The best order of 7 unequal ions in a linear harmonic trap

7 classical particles move on the x axis: 4 of kind A (charge q = 1, trap energy 0.5x²), 2 of kind B (charge q = 2, trap energy x² + 0.2x) and 1 of kind C (charge q = 4, trap energy 2x² + 0.4x). A pair at distance r adds qq′/r. Find the order in the ground state, and enclose its energy E₀.

Bounds, including the cost of other orders, are rounded outwards (lower ones down, upper ones up), and the closest rival's energy down and its slack up. Percentages come from the printed bounds.

In a fixed order each pair energy is convex in x′ − x, so it lies above its tangent at trial positions, a constant force qq′/r². The particles then decouple. With G the net force on one from the others and the linear term, minimizing kx²/2 − Gx, where k = q, gives E ≥ E_trial − Σ (kx − G)²/(2k) for that whole order. Take BBCAAAA at −2.55, −1.41, −0.13, 0.91, 1.54, 2.2, 2.97. For each later particle, a row gives the distance, the pair energy and the force on that particle.
B₁ | 1.14, 3.5088, 3.078 | 2.42, 3.3058, 1.366 | 3.46, 0.578, 0.167 | 4.09, 0.489, 0.12 | 4.75, 0.4211, 0.089 | 5.52, 0.3623, 0.066
B₂ | 1.28, 6.25, 4.883 | 2.32, 0.8621, 0.372 | 2.95, 0.678, 0.23 | 3.61, 0.554, 0.153 | 4.38, 0.4566, 0.104
C₃ | 1.04, 3.8462, 3.698 | 1.67, 2.3952, 1.434 | 2.33, 1.7167, 0.737 | 3.1, 1.2903, 0.416
A₄ | 0.63, 1.5873, 2.52 | 1.29, 0.7752, 0.601 | 2.06, 0.4854, 0.236
A₅ | 0.66, 1.5152, 2.296 | 1.43, 0.6993, 0.489
A₆ | 0.77, 1.2987, 1.687
particle | G | kx | slack
B₁ | −5.086 | −5.1 | 4.9×10⁻⁵
B₂ | −2.864 | −2.82 | 0.00048
C₃ | −0.436 | −0.52 | 0.00088
A₄ | 0.88 | 0.91 | 0.00045
A₅ | 1.519 | 1.54 | 0.00022
A₆ | 2.189 | 2.2 | 6.1×10⁻⁵
A₇ | 2.998 | 2.97 | 0.00039
The rows' pair energies sum to 8.665 + 8.8007 + 9.2484 + 2.8479 + 2.2145 + 1.2987, and the trap adds 16.1107. The minimum for BBCAAAA is therefore in [49.1833, 49.1859].

trial for BBCAAAA | lower | upper | gap/E₀
equal spacing 0.9 from −2.2, matched to the equilibrium | 31 | 52 | 43%
equilibrium rounded to 0.1 | 48.83 | 49.22 | 0.79%
equilibrium rounded to 0.01 | 49.1833 | 49.1859 | 0.0053%
equilibrium rounded to 0.001 | 49.185553 | 49.185605 | 0.00011%

The closest rival, ABBCAAA, taken at −2.95, −1.94, −0.91, 0.34, 1.43, 2.12, 2.91, has the unbalanced forces 0.019, −0.051, 0.031, 0.034, −0.027, 0.019, 0.006, so it can't go below its energy less its slack, 49.2096 − 0.0018 = 49.2078. Certifying all 105 orders at their equilibria, in interval arithmetic, took 0.1 s. The table has the lowest 14 and the highest two.
rank | order | spacings | E, at least
1 | BBCAAAA | 1.14, 1.28, 1.04, 0.63, 0.66, 0.77 | 49.185599
2 | ABBCAAA | 1.01, 1.03, 1.25, 1.09, 0.69, 0.79 | 49.2094
3 | ABCBAAA | 1.02, 1.34, 1.24, 0.81, 0.67, 0.78 | 49.2652
4 | BBACAAA | 1.11, 0.81, 1.02, 1.08, 0.69, 0.79 | 49.340
5 | BABCAAA | 0.90, 0.82, 1.24, 1.09, 0.69, 0.79 | 49.383
6 | BACBAAA | 0.93, 1.09, 1.24, 0.81, 0.67, 0.78 | 49.390
7 | ABCABAA | 1.02, 1.33, 1.03, 0.79, 0.87, 0.79 | 49.393
8 | ABACBAA | 1.00, 0.84, 1.04, 1.27, 0.89, 0.80 | 49.457
9 | AABCBAA | 0.79, 0.87, 1.27, 1.27, 0.89, 0.80 | 49.465
10 | BCBAAAA | 1.46, 1.23, 0.77, 0.61, 0.65, 0.77 | 49.489
11 | BACABAA | 0.93, 1.09, 1.03, 0.79, 0.87, 0.79 | 49.520
12 | BCABAAA | 1.45, 1.03, 0.77, 0.79, 0.66, 0.77 | 49.548
13 | ABBACAA | 1.00, 1.01, 0.78, 1.02, 1.18, 0.82 | 49.603
14 | AACBBAA | 0.81, 1.15, 1.24, 0.98, 0.87, 0.79 | 49.615
104 | BAAABAC | 0.86, 0.60, 0.57, 0.72, 0.76, 1.05 | 51.91
105 | BAAAABC | 0.86, 0.59, 0.56, 0.55, 0.72, 1.26 | 52.15
The first equilibrium's energy is at most 49.185600. So 49.185599 ≤ E₀ ≤ 49.185600, and the ground state is BBCAAAA. Any other order costs at least 0.023 more, about 0.047% of E₀.